Raising a lower bound a few operators at a time: 6 electrons in 5 orbitals of vinyl fluoride with its C2–H6 bond stretched to 2.25 Å

Vinyl fluoride (C₂H₃F, SMILES C=CF, with its heavy atoms numbered from the left), with its C2–H6 bond stretched from 1.08 to 2.25 Å. Bond lengths in Å: C1–C2 1.31; C2–F 1.34. We keep 6 electrons in 5 atom-centred combinations of RHF/def2-SVP orbitals, and freeze the other 18. They are 1 = sp(C2→F), 2 = sp(F→C2), 3 = p(F), 4 = p(C1), 5 = p(C2).

Let a_p and b_p remove an up and a down electron from orbital p, and E_pq = a_p†a_q + b_p†b_q. Then H = Σ h_pq E_pq + ½ Σ (pq|rs) (E_pq E_rs − δ_qr E_ps) is defined by these rounded integrals, with h_pq = h_qp and (pq|rs) = (qp|rs) = (rs|pq). Any others are set to zero. That can drop small repulsion integrals, apart from their mean field, which we add to h. With that and the rounding, this H is only a model of the active space. Energies are in millihartree.
h11 = −2798, h22 = −4111, h33 = −3558, h44 = −1698, h55 = −2389, h12 = −583, h34 = −2, h35 = −109, h45 = −116
(11|11) = 761, (11|22) = 565, (11|33) = 451, (11|44) = 322, (11|55) = 605, (22|22) = 1154, (22|33) = 886, (22|44) = 240, (22|55) = 408, (33|33) = 921, (33|44) = 218, (33|55) = 349, (44|44) = 606, (44|55) = 340, (55|55) = 638
(12|12) = 20, (13|13) = 7, (14|14) = 2, (15|15) = 56, (23|23) = 88, (25|25) = 2, (35|35) = 3, (45|45) = 6
(11|12) = 39, (11|35) = 7, (11|45) = −17, (22|12) = 20, (22|34) = 5, (22|45) = −9, (33|34) = 5, (33|35) = −9, (33|45) = −6, (44|12) = −5, (44|34) = 5, (44|35) = −4, (44|45) = −10, (55|12) = 10, (55|35) = −3, (55|45) = −10
(12|35) = 6, (12|45) = −2, (13|15) = 11, (13|23) = 6, (13|25) = 2, (14|15) = −6, (14|23) = −2, (15|23) = 17, (15|25) = 2, (23|25) = 3

E₀ is the lowest energy of this finite-basis H for 6 electrons with total spin 0. ⟨H⟩ is linear in the moments γ_pq = ⟨E_pq⟩ and Γ(pq|rs) = ⟨E_pq E_rs⟩ − δ_qr γ_ps, the spin-free one- and two-electron reduced density matrices (RDMs). As H is real, we can take the state to be real, with γ_pq = γ_qp and Γ(pq|rs) = Γ(rs|pq) = Γ(qp|sr). Minimizing ⟨H⟩ over all values of the moments that meet a chosen set of necessary conditions is a semidefinite program, and gives a lower bound (the variational 2-RDM method, or bootstrap).

Our operators are the excitations E_pq, the triplet excitations M_pq = √6 b_p†a_q, the singlet pairs S_pq = b_q a_p + b_p a_q, the triplet pairs T_pq = √6 a_q a_p, the hole pairs S† and T†, and c_p = √2 a_p and c†. The square roots only clear fractions. Averaging a state over all directions of its spin leaves γ and Γ unchanged, so we always do so, for trial states too. Then γ and Γ determine the averages of our operators' products. Normal ordering gives
⟨E_pq†E_rs⟩ = δ_pr γ_qs + Γ(qp|rs)
⟨M_pq†M_rs⟩ = 3δ_pr γ_qs − Γ(qp|rs) − 2Γ(qs|rp)

The N-representability conditions that we impose are:
- Sum rules, two for the number of electrons and one for the total spin: Σ γ_pp = 6, Σ_r Γ(pq|rr) = 5γ_pq and Σ_r Γ(pr|rq) = −γ_pq.
- Box bounds: 0 ≤ γ_pp ≤ 2, 0 ≤ Γ(pp|qq) ≤ 4, and any other γ is within ±1 and Γ within ±2.
- ⟨A†A⟩ ≥ 0 for each single operator A above.
- The square O†O has ⟨O†O⟩ ≥ 0 for every real combination O of the operators in a chosen basis, so that their moment matrix ⟨A†B⟩ is positive semidefinite. It has a block for each type of operator, and the constant 1 counts as type E. Complete blocks give the P (S, T), Q (S†, T†) and G (E, M) conditions.

This H is small enough to diagonalize, so we do that first. To make a trial state, we take the main kets of the exact lowest state, and optimize and round their amplitudes. This trial state, which we don't normalize, gives an upper bound. In its kets, pq creates the singlet pair a_p†b_q† + a_q†b_p†, and pp creates a_p†b_p†.
ψ = 200|22 33 45⟩ + 153|12 33 45⟩ + 135|22 33 44⟩ + 129|22 33 55⟩ + 107|12 33 44⟩ + 92|12 33 55⟩ + 80|11 33 45⟩ + 61|11 33 44⟩ − 56|22 34 55⟩ + 47|11 33 55⟩ + 41|22 35 44⟩ − 30|12 34 55⟩ + 23|12 35 44⟩ − 12|11 34 55⟩ + 10|11 35 44⟩ + 7|22 44 55⟩ + 5|15 24 33⟩ − 4|11 22 45⟩ − 3|11 22 44⟩ + 3|12 44 55⟩
Its energy is U ≈ −12298.850, and its correlation energy, counted from the determinant of its most occupied natural orbitals, is 45. The orbitals hold 0.62, 1.38, 1.94, 1.05 and 1.00 electrons, each rounded separately. By the gap we mean U minus the lower bound, and by a gain or loss a rise or fall of the lower bound. We also solve with complete blocks beforehand, and use that bound and E₀ to judge our progress and decide when to stop.

We start from 50 operators, and add 8 by a quick search that, after each solve, takes the candidate with the highest estimated gain per operator. That gives this basis:
Complete blocks: S, S†, T, T†
Block E: E11, E12, E21, E22, E33, E35, E54, E55
The bound is then −12304.38.

At each step we look for single operators or small groups that would rule out the current minimizer, and shortlist them, mainly by cheap estimates that use ψ. We try each candidate by solving again, and keep the one that raises the bound most per operator. Those that we show or work through are picked afterwards: the winner, and a sample that favours large gains and violations. Choices are made before rounding, and ties or very near ties are broken arbitrarily. Gains, losses and computed bounds follow from the rounded gaps, so a very small gain or loss shows as zero. Moments, matrix entries, weights and other diagnostics are each rounded from unrounded values, so they can disagree in the last digits, or show as zero when small. Numbers are computed in floating point unless they are called proved. Proved bounds are rounded outwards, and the windows between them come from the printed numbers, as do percentages. By the minimizer we mean the optimal moments, taken near their analytic centre if they aren't unique.

The dual solution is a certificate: it writes ⟨H⟩ as the bound plus nonnegative terms, such as weighted squares. A term's slack is its value in ψ, so the slacks add up to the gap and show where the bound, or ψ, falls short. In a tight certificate, an operator's square can therefore have a large weight only if the operator nearly annihilates ψ. A certificate's split into squares isn't unique, so squares that we quote in different places can come from different splits. In tables, O combines the new operators, and perhaps some already in the basis, so that its square has a negative average at the minimizer.

Step 1. The gap is 5.53. We try 20 candidates, and show 6.
Slack in each block or other part of the certificate, leaving out any that rounds to zero: single operators 0.1, E 0.6, S 1.8, S† 2.3, T† 0.7.
Terms with most slack, taking at most one from each block: the square of S25† + 0.72 S15† − 0.57 S23† − 0.5 S24† + … with weight 60 has 1.2; the square of S15 − 0.58 S25 − 0.21 S13 + 0.17 S14 + … with weight 88 has 1.0; the square of E21 + 0.85 E11 − 0.59 E22 + 0.38 E35 + … with weight 208 has 0.6.
The off-diagonal moments that lower the minimizer's energy most, relative to ψ, are Γ(15|51) = −0.348 (−0.319 in ψ; coefficient 56 in ⟨H⟩, counting every term with this moment), γ35 = 0.239 (0.233 in ψ; coefficient −218 in ⟨H⟩), Γ(15|15) = −0.014 (0.000 in ψ; coefficient 56 in ⟨H⟩) and γ45 = 0.8963 (0.8938 in ψ; coefficient −232 in ⟨H⟩).
add | O | ⟨O†O⟩ | in ψ | gain
1 | E21 − 0.93 E22 + 0.5 E11 − 0.44 E33 − 0.32 E12 + 1.2 | −0.0065 | 0.0035 | 1.05
E15, E25 | E25 + 0.7 E15 | −0.0045 | 0.010 | 0.15
E34 | E34 − 0.7 E21 − 0.5 E11 + 0.3 E22 + 0.3 E33 + 0.21 E54 | −0.0081 | 0.014 | 0.67
E44 | E22 − 0.8 E21 − 0.4 E55 + 0.34 E12 − 0.34 E44 − 0.3 E11 | −0.0068 | 0.0021 | 1.05
M11, M12, M21 | M11 + 0.7 M21 − 0.5 M12 | −0.030 | 0.0060 | 0.88
M11, M22 | M11 + M22 | −0.030 | 0.0021 | 0.82
We keep the constant.

Step 2. The gap is 4.48. We try 17 candidates, and show 10.
The minimizer has Γ(11|12) = 0.254 (0.258 in ψ; coefficient 78 in ⟨H⟩) and Γ(11|22) = 0.499 (0.487 in ψ). For A = M11 and B = M12,
⟨A†A⟩ = 3γ11 − 3Γ(11|11) = 1.4821
⟨A†B⟩ = 3γ12 − 3Γ(11|12) = 1.9740, ⟨B†B⟩ = 3γ22 − 2Γ(11|22) − Γ(12|21) = 2.622
So O = A − 0.75B has ⟨O†O⟩ = −0.0040, against 0.011 in ψ.
Adding M11 and M12 gains 0.03.
Other candidates:
add | O | ⟨O†O⟩ | in ψ | gain
E31, E41, E42 | E41 − 0.8 E42 + 0.4 E31 | −0.011 | 0.013 | 0.24
E34 | E34 − 0.6 E21 − 0.36 E11 + 0.24 E33 + 0.22 E22 + 0.22 E54 | −0.0065 | 0.0056 | 0.52
E34, E44, E45 | E34 − 0.8 E21 + 0.7 E22 − 0.66 E44 + 0.41 E45 + 0.3 E55 | −0.018 | 0.015 | 0.86
E41, E42 | E41 − 0.7 E42 | −0.0077 | 0.0087 | 0.14
E43 | E35 + 0.317 E55 − 0.305 E22 − 0.13 E12 − 0.029 E54 − 0.022 E43 | −0.000033 | 0.0018 | 0.02
E45 | E55 + 0.6 E33 + 0.36 E45 − 0.3 E54 − 0.1 E21 − 2.14 | −0.0014 | 0.0030 | 0.67
M11, M22 | M11 + M22 | −0.026 | 0.0021 | 0.71
M12, M44, M54 | M54 + 0.7 M44 + 0.04 M12 | −0.021 | 0.0043 | 0.98
M21, M22 | M21 − 0.5 M22 | −0.0084 | 0.0035 | 0.28
We keep E45, which moves an electron from p(C2) to p(C1).

Step 3. The gap is 3.81. We try 10 candidates, and show 6.
Terms with most slack: the square of S15 − 0.55 S25 + 0.22 S14 − 0.19 S24 + … with weight 86 has 1.1; the square of S25† + 0.79 S15† + 0.2 S24† + 0.15 S13† + … with weight 59 has 0.7.
Off the diagonal, the energy is lowered most by Γ(15|51) = −0.37 (−0.32 in ψ; coefficient 56 in ⟨H⟩), γ35 = 0.238 (0.233 in ψ; coefficient −218 in ⟨H⟩) and Γ(15|15) = −0.011 (0.000 in ψ; coefficient 56 in ⟨H⟩).
The minimizer has Γ(11|22) = 0.494 (0.487 in ψ) and Γ(12|21) = 0.494 (0.486 in ψ; coefficient 20 in ⟨H⟩). For A = M21 and B = M11,
⟨A†A⟩ = 3γ11 − 2Γ(11|22) − Γ(12|21) = 0.3957
⟨A†B⟩ = −3Γ(11|12) = −0.7657, ⟨B†B⟩ = 3γ11 − 3Γ(11|11) = 1.4773
So O = A + 0.52B has ⟨O†O⟩ = −0.0012, against 0.0023 in ψ.
Adding M11 and M21 gains 0.00.
Other candidates:
add | O | ⟨O†O⟩ | in ψ | gain
E34 | E34 − 0.7 E21 − 0.38 E11 + 0.3 E22 + 0.25 E33 + 0.2 E54 | −0.012 | 0.0067 | 0.19
M21, M22 | M21 − 0.52 M22 | −0.0022 | 0.0023 | 0.02
M21, M22, M45 | M21 − 0.5 M22 + 0.1 M45 | −0.015 | 0.0083 | 0.57
M21, M22, M54 | M21 − 0.5 M22 − 0.1 M54 | −0.013 | 0.010 | 0.36
M44, M54 | M54 + 0.7 M44 | −0.0041 | 0.0024 | 0.07
We keep E34, which moves an electron from p(C1) to p(F).

Step 4. The gap is 3.62. We try 11 candidates, and show 5.
(a) The minimizer has Γ(12|21) = 0.494 (0.486 in ψ; coefficient 20 in ⟨H⟩) and Γ(11|22) = 0.494 (0.487 in ψ). For A = M11 and B = M22,
⟨A†A⟩ = 3γ11 − 3Γ(11|11) = 1.477
⟨A†B⟩ = −Γ(11|22) − 2Γ(12|21) = −1.4826, ⟨B†B⟩ = 3γ22 − 3Γ(22|22) = 1.479
So O = A + B has ⟨O†O⟩ = −0.0092, against 0.0021 in ψ.
Adding M11 and M22 gains 0.29.
(b) The minimizer has Γ(15|42) = −0.36 (−0.41 in ψ; coefficient 0 in ⟨H⟩) and Γ(11|22) = 0.494 (0.487 in ψ). For A = M21, B = M22 and C = M45,
⟨A†A⟩ = 3γ11 − 2Γ(11|22) − Γ(12|21) = 0.396
⟨A†B⟩ = 3γ12 − 3Γ(12|22) = 0.768, ⟨B†B⟩ = 3γ22 − 3Γ(22|22) = 1.479
⟨A†C⟩ = −Γ(12|45) − 2Γ(15|42) = −0.12, ⟨B†C⟩ = −Γ(22|45) − 2Γ(24|52) = 0.00, ⟨C†C⟩ = 3γ55 − 2Γ(44|55) − Γ(45|54) = 0.87
So O = A − 0.5B + 0.1C has ⟨O†O⟩ = −0.018, against 0.0083 in ψ.
Adding M21, M22 and M45 gains 0.75.
(c) The minimizer has Γ(11|22) = 0.494 (0.487 in ψ) and Γ(12|21) = 0.494 (0.486 in ψ; coefficient 20 in ⟨H⟩). For A = M21, B = M22 and C = M55,
⟨A†A⟩ = 3γ11 − 2Γ(11|22) − Γ(12|21) = 0.3960
⟨A†B⟩ = 3γ12 − 3Γ(12|22) = 0.7675, ⟨B†B⟩ = 3γ22 − 3Γ(22|22) = 1.479
⟨A†C⟩ = −Γ(12|55) − 2Γ(15|52) = 0.049, ⟨B†C⟩ = −Γ(22|55) − 2Γ(25|52) = −0.12, ⟨C†C⟩ = 3γ55 − 3Γ(55|55) = 2.03
So O = A − 0.5B − 0.05C has ⟨O†O⟩ = −0.0076, against 0.0056 in ψ.
Adding M21, M22 and M55 gains 0.41.
Gains from other candidates: M21 and M22 → 0.04; M44 and M54 → 0.18.
We keep M21, M22 and M45. The operator M22 − 1.5 M21 takes an electron from the antibonding combination of sp(F→C2) and sp(C2→F), φ2 − 1.5φ1 (where φ_p is orbital p), which holds only 0.012 electrons. So its square averages to only 0.066 in ψ, against 1.5 for M22 alone. The new certificate has M22 in the square of M21 − 0.53 M22 + 0.07 M45, with weight 82, and its cross terms with M22 supply −260 of the coefficient −1166 of γ12 in ⟨H⟩.

Step 5. The gap is 2.867. We try 18 candidates, and show 9.
Slack by part: single operators 0.13, E 0.40, M 0.31, S 0.81, S† 0.98, T 0.01, T† 0.23.
(a) The minimizer has Γ(12|12) = 0.342 (0.346 in ψ; coefficient 20 in ⟨H⟩) and Γ(15|42) = −0.391 (−0.411 in ψ; coefficient 0 in ⟨H⟩). For A = M22, B = M21, C = M12 and D = M45,
⟨A†A⟩ = 3γ22 − 3Γ(22|22) = 1.4658
⟨A†B⟩ = 3γ12 − 3Γ(12|22) = 0.7707, ⟨B†B⟩ = 3γ11 − 2Γ(11|22) − Γ(12|21) = 0.4095
⟨A†C⟩ = −3Γ(12|22) = −1.9685, ⟨B†C⟩ = −3Γ(12|12) = −1.0268, ⟨C†C⟩ = 3γ22 − 2Γ(11|22) − Γ(12|21) = 2.657
⟨A†D⟩ = −Γ(22|45) − 2Γ(24|52) = −0.010, ⟨B†D⟩ = −Γ(12|45) − 2Γ(15|42) = −0.066, ⟨C†D⟩ = −Γ(12|54) − 2Γ(14|52) = 0.051, ⟨D†D⟩ = 3γ55 − 2Γ(44|55) − Γ(45|54) = 0.87
So O = A − 0.9B + 0.4C − 0.1D has ⟨O†O⟩ = −0.0054, against 0.0061 in ψ.
Adding M12 gains 0.290.
(b) The minimizer has Γ(44|55) = 0.776 (0.769 in ψ). For A = M54, B = M44 and C = M12,
⟨A†A⟩ = 3γ44 − 2Γ(44|55) − Γ(45|54) = 1.016
⟨A†B⟩ = −3Γ(44|45) = −1.4553, ⟨B†B⟩ = 3γ44 − 3Γ(44|44) = 2.075
⟨A†C⟩ = −Γ(12|45) − 2Γ(15|42) = −0.07, ⟨B†C⟩ = −Γ(12|44) − 2Γ(14|42) = −0.04, ⟨C†C⟩ = 3γ22 − 2Γ(11|22) − Γ(12|21) = 2.66
So O = A + 0.7B + 0.03C has ⟨O†O⟩ = −0.0082, against 0.0031 in ψ.
Adding M12, M44 and M54 gains 0.806, and separately they gain 0.290, 0.003 and 0.002.
Gains from other candidates: E41, E51 and E52 → 0.056; M11 → 0.166; M12, M43 and M54 → 0.468; M34 → 0.016; M43 and M44 → 0.025; M44 and M54 → 0.271; M55 → 0.007.
We keep M12, which moves an electron from sp(F→C2) to sp(C2→F) and flips its spin. The operator M12 + 1.5 M22 puts an electron into the bonding combination of sp(C2→F) and sp(F→C2), φ1 + 1.5φ2, which already holds 1.99 electrons. So its square averages to only 0.054 in ψ, against 2.7 for M12 alone. The new certificate has M12 in the square of M21 − 0.9 M22 − 0.28 M12 + 0.06 M45, with weight 85.

Step 6. The gap is 2.577. We try 19 candidates, and show 8.
Terms with most slack: the square of S15 − 0.5 S25 − 0.15 S24 + 0.07 S14 + … with weight 55 has 0.6; the square of S15† + 0.88 S25† + 0.56 S13† + 0.29 S14† + … with weight 36 has 0.5; the square of M21 − 0.9 M22 − 0.28 M12 + 0.06 M45 with weight 85 has 0.14.
Off the diagonal, the energy is lowered most by Γ(15|51) = −0.347 (−0.319 in ψ; coefficient 56 in ⟨H⟩), Γ(15|15) = −0.017 (0.000 in ψ; coefficient 56 in ⟨H⟩) and γ35 = 0.2358 (0.2334 in ψ; coefficient −218 in ⟨H⟩).
The minimizer has Γ(25|52) = −0.659 (−0.684 in ψ; coefficient 2 in ⟨H⟩) and Γ(24|52) = −0.604 (−0.612 in ψ; coefficient 0 in ⟨H⟩). For A = M22, B = M12, C = M45 and D = M55,
⟨A†A⟩ = 3γ22 − 3Γ(22|22) = 1.4658
⟨A†B⟩ = −3Γ(12|22) = −1.9670, ⟨B†B⟩ = 3γ22 − 2Γ(11|22) − Γ(12|21) = 2.659
⟨A†C⟩ = −Γ(22|45) − 2Γ(24|52) = −0.0133, ⟨B†C⟩ = −Γ(12|54) − 2Γ(14|52) = 0.0425, ⟨C†C⟩ = 3γ55 − 2Γ(44|55) − Γ(45|54) = 0.873
⟨A†D⟩ = −Γ(22|55) − 2Γ(25|52) = −0.0879, ⟨B†D⟩ = −Γ(12|55) − 2Γ(15|52) = 0.0356, ⟨C†D⟩ = −3Γ(45|55) = −1.3104, ⟨D†D⟩ = 3γ55 − 3Γ(55|55) = 2.029
So O = A + 0.7B + 0.7C + 0.5D has ⟨O†O⟩ = −0.0073, against 0.028 in ψ.
Adding M55 gains 0.094.
Other candidates:
add | O | ⟨O†O⟩ | in ψ | gain
E41, E51, E52 | E51 + 0.4 E41 − 0.4 E52 | −0.0048 | 0.0075 | 0.074
M11, M43, M54 | M11 − 0.9 M45 − 0.8 M54 − 0.7 M12 + 0.2 M43 | −0.056 | 0.019 | 0.443
M11, M53, M54 | M11 − 0.7 M12 − 0.7 M45 − 0.7 M54 − 0.2 M53 | −0.034 | 0.033 | 0.307
M11, M55 | M11 − 0.7 M12 − 0.7 M45 − 0.45 M55 | −0.019 | 0.026 | 0.262
M43, M54 | M22 + M45 + 0.9 M54 + 0.7 M12 − 0.25 M43 | −0.048 | 0.020 | 0.178
M44 | M21 − 0.97 M22 − 0.33 M12 + 0.05 M44 | −0.0018 | 0.0028 | 0.070
M44, M54 | M54 + 0.7 M44 + 0.6 M21 + 0.27 M12 | −0.014 | 0.0057 | 0.516
We keep M44 and M54. The operator M44 + M54 puts an electron into the bonding combination of p(C1) and p(C2), φ4 + φ5, which already holds 1.92 electrons. So its square averages to only 0.19 in ψ, against 2.1 for M44 alone. The new certificate has M44 in the square of M54 + 0.73 M44 + 0.2 M21 + 0.15 M12 + …, with weight 68.

Step 7. The gap is 2.061. We try 15 candidates, and show 9.
Slack by part: E 0.16, M 0.35, S 0.59, S† 0.60, T† 0.36.
(a) The minimizer has Γ(25|52) = −0.655 (−0.684 in ψ; coefficient 2 in ⟨H⟩). For A = M21, B = M22, C = M12 and D = M55,
⟨A†A⟩ = 3γ11 − 2Γ(11|22) − Γ(12|21) = 0.41086
⟨A†B⟩ = 3γ12 − 3Γ(12|22) = 0.77176, ⟨B†B⟩ = 3γ22 − 3Γ(22|22) = 1.46530
⟨A†C⟩ = −3Γ(12|12) = −1.03467, ⟨B†C⟩ = −3Γ(12|22) = −1.9674, ⟨C†C⟩ = 3γ22 − 2Γ(11|22) − Γ(12|21) = 2.6599
⟨A†D⟩ = −Γ(12|55) − 2Γ(15|52) = 0.0344, ⟨B†D⟩ = −Γ(22|55) − 2Γ(25|52) = −0.0924, ⟨C†D⟩ = −Γ(12|55) − 2Γ(15|52) = 0.034, ⟨D†D⟩ = 3γ55 − 3Γ(55|55) = 2.03
So O = A − 0.95B − 0.32C − 0.055D has ⟨O†O⟩ = −0.00077, against 0.0034 in ψ.
Adding M55 gains 0.085.
(b) The minimizer has Γ(15|51) = −0.350 (−0.319 in ψ; coefficient 56 in ⟨H⟩). For A = E51, B = E52 and C = E42,
⟨A†A⟩ = γ11 + Γ(15|51) = 0.2752
⟨A†B⟩ = γ12 + Γ(15|52) = 0.4421, ⟨B†B⟩ = γ22 + Γ(25|52) = 0.720
⟨A†C⟩ = Γ(15|42) = −0.3978, ⟨B†C⟩ = Γ(24|52) = −0.609, ⟨C†C⟩ = γ22 + Γ(24|42) = 0.612
So O = A − 0.4B + 0.25C has ⟨O†O⟩ = −0.0021, against 0.010 in ψ.
Adding E42, E51 and E52 gains 0.019, though none of them helps alone.
Gains from other candidates: M11 → 0.026; M11 and M43 → 0.148; M11, M43 and M55 → 0.174; M34 → 0.071; M35 → 0.030; M43 → 0.046; M53 → 0.071.
We keep M55, which flips the spin in p(C2). The operator M55 + M45 puts an electron into the bonding combination of p(C2) and p(C1), φ5 + φ4, which already holds 1.92 electrons. So its square averages to only 0.29 in ψ, against 2.0 for M55 alone. The new certificate has M55 in the square of M54 + 0.77 M44 + 0.65 M22 − 0.42 M21 + 0.34 M12 + 0.16 M55 + 0.09 M45, with weight 48, and its cross terms with M55 supply 2.2 of the coefficient 4 of Γ(15|52) in ⟨H⟩.

Step 8. The gap is 1.976. We try 15 candidates, and show 7.
add | O | ⟨O†O⟩ | in ψ | gain
M11, M43 | M45 − 0.86 M11 − 0.65 M44 + 0.6 M12 − 0.24 M43 | −0.0079 | 0.014 | 0.089
M11, M43, M53 | M45 − 0.7 M11 + 0.65 M55 + 0.5 M12 − 0.2 M43 − 0.1 M53 | −0.0083 | 0.0087 | 0.158
M13, M31, M32 | M31 − 0.5 M32 − 0.03 M13 | −0.0016 | 0.0016 | 0.019
M33 | M55 + 0.86 M44 + 0.8 M33 + 0.3 M22 + 0.22 M12 + 0.2 M45 | −0.0010 | 0.0030 | 0.023
M33, M43 | M45 + 0.6 M21 + 0.6 M55 + 0.5 M33 + 0.2 M12 − 0.2 M43 | −0.0057 | 0.0093 | 0.089
M34 | M54 + 0.84 M44 − 0.8 M34 − 0.1 M21 | −0.0055 | 0.0032 | 0.051
M43 | M45 + 0.67 M21 − 0.6 M44 + 0.23 M12 − 0.23 M43 | −0.0015 | 0.010 | 0.005
We keep M11, M43 and M53. The operator M53 + M43 puts an electron into the bonding combination of p(C2) and p(C1), φ5 + φ4, which already holds 1.92 electrons. So its square averages to only 0.46 in ψ, against 2.9 for M53 alone. The new certificate has M53 in the square of M54 + 0.66 M44 − 0.63 M45 + 0.16 M43 + 0.12 M53 + …, with weight 42, and its cross terms with M53 supply −3.1 of the coefficient −12 of Γ(33|45) in ⟨H⟩.

Step 9. The gap is 1.818. We try 8 candidates, and show 3.
Off the diagonal, the energy is lowered most by Γ(15|51) = −0.347 (−0.319 in ψ; coefficient 56 in ⟨H⟩), Γ(15|15) = −0.018 (0.000 in ψ; coefficient 56 in ⟨H⟩) and Γ(23|23) = −0.010 (−0.006 in ψ; coefficient 88 in ⟨H⟩).
add | O | ⟨O†O⟩ | in ψ | gain
E32, E42, E51 | E32 + 0.6 E51 + 0.13 E42 | −0.00038 | 0.0021 | 0.004
M34 | M54 − 0.9 M34 + 0.86 M44 − 0.1 M21 | −0.0036 | 0.0034 | 0.055
M35 | M45 − 0.6 M35 + 0.49 M55 − 0.24 M43 − 0.15 M53 + 0.07 M21 | −0.00043 | 0.0026 | 0.005
We keep M34, which moves an electron from p(C1) to p(F) and flips its spin. Since M34 puts an electron into the nearly full p(F), it nearly annihilates ψ, and its square averages to only 0.063 there. The new certificate has M34 in the square of M54 + 0.87 M44 + 0.86 M22 − 0.4 M34 + …, with weight 25.

Step 10. The gap is 1.763. We try 6 candidates, and show 3.
Gains from some candidates: E32, E42 and E51 → 0.000; E53 → 0.019; M35 → 0.028.
A larger group can help where its members can't. So when progress is slow, we may also add many of a block's operators at once, and repeatedly drop those that the certificate needs least. Of the groups along the way that are small enough for one step (never over 14) and keep over 15% of the gain that the pruning starts with, we take the one that gains most per operator. Blocks that are hardly violated or lack fewer than four operators are left out. A dash means that the operators added gain too little to be worth pruning, or that pruning left no such group.
block | lowest eigenvalue if complete | missing operators | gain from all | group left by pruning | its gain | per operator
E | −0.0055 | 15 | 0.519 | E14, E15, E24, E25, E31, E32, E41, E42, E43, E44, E51, E52, E53 | 0.445 | 0.034
M | −0.0046 | 14 | 0.095 | M13, M25, M31, M32, M35, M52 | 0.066 | 0.011
We keep E14, E15, E24, E25, E31, E32, E41, E42, E43, E44, E51, E52 and E53.

With 27 operators added, the bound is −12300.168 and the gap is 1.318. We stop here, because little is left to gain in this way.

Gains from completing one block: E → 0.074; M → 0.136.
Completing every block, which gives all of P, Q and G, would leave a gap of 1.131. Adding the T1 and T2 conditions as well, ⟨O†O + OO†⟩ ≥ 0 for every cubic O, would leave 0.265.

Call an orbital full if it holds over 1.5 electrons in ψ, empty if under 0.5, and otherwise half-full. This is what the bound loses when a whole class of operators is taken out of the basis, leaving aside the constant and any linear operators:
block | takes electrons from | puts them into | operators | loss
E | half-full | half-full | 16 | 22.43
E | half-full | full | 4 | 1.232
E | full | full | 1 | 0.000
E | full | half-full | 2 | 0.111
M | half-full | half-full | 8 | 0.869
M | half-full | full | 1 | 0.136
M | full | half-full | 2 | 0.079
S | half-full, half-full | – | 10 | 0.977
S | full, half-full | – | 4 | 0.276
S | full, full | – | 1 | 0.140
S† | – | half-full, half-full | 10 | 112.0
S† | – | full, half-full | 4 | 1.118
S† | – | full, full | 1 | 111.4
T | half-full, half-full | – | 6 | 0.000
T | full, half-full | – | 4 | 0.000
T† | – | half-full, half-full | 6 | 0.551
T† | – | full, half-full | 4 | 0.724

A cheaper search takes the candidate with the highest score per operator at each step, without trying the others. Let −v be the lowest eigenvalue that the candidate's block would have at the minimizer, and s the average in ψ of that eigenvector's square. To offset the factors √6, we divide the violations in blocks M, T and T† by 3 before comparing them. From the same start, each score picks up to 13 operators, and stops sooner if it finds no candidate that fits. These are its picks, and the gap after each:
By the violation v: E34 → 4.86; E44 and E45 → 3.62; M21, M22, M45 and M55 → 2.860; M11, M12, M43 and M54 → 2.004; M53 → 1.922; M35 → 1.877.
By the relative violation v/(v + s): E34 → 4.86; the constant → 3.96; E45 → 3.62; M11 and M22 → 3.33; M12, M44 and M54 → 2.520; M21 → 2.043; M34 → 1.987; M35 → 1.922; E53 → 1.895; E43 → 1.836.
By their product v²/(v + s): E44 and E45 → 3.81; E34 → 3.62; M21, M22, M45 and M55 → 2.860; M11, M12, M43 and M54 → 2.004; M53 → 1.922; M44 → 1.818.
The search above left 1.818 after 13 operators.

The sum-of-squares certificate for the conditions that we chose, rounded to rational numbers and verified in exact arithmetic, proves E₀ ≥ −12300.169. These are some of its main squares:
weight | operator | slack
264 | E21 − 0.83 E22 + 0.71 E11 − 0.85 + … | 0.05
83 | S44† + 0.42 S45† − 0.33 S34† − 0.15 S55† + … | 0.03
66 | E11 + 0.95 E22 − 0.65 E44 − 1.51 + … | 0.05
62 | S12† + 0.95 S22† + 0.37 S11† + 0.13 S34† + … | 0.05
56 | M21 − 0.81 M22 − 0.35 M12 − 0.3 M34 + … | 0.12
48 | M54 + 0.81 M44 − 0.45 M34 − 0.25 M45 + … | 0.06
To see why E21 and E22 go together, note that E21|12 33 45⟩ = E22|22 33 45⟩ and E21|15 24 33⟩ = −0.5 E22|22 33 45⟩. In ψ, |12 33 45⟩, |15 24 33⟩ and |22 33 45⟩ have amplitudes 153, 5 and 200, so they cancel in E21 − 0.75 E22. Its square averages to 0.031 in ψ, against 1.1 for E21 alone.

With the trial state, we have proved −12300.169 ≤ E₀ ≤ −12298.849, a window of 1.320, or 2.9% of ψ's correlation energy. Our earlier diagonalization gave E₀ ≈ −12299.113, so the lower bound is off by 1.056 and the upper by 0.264.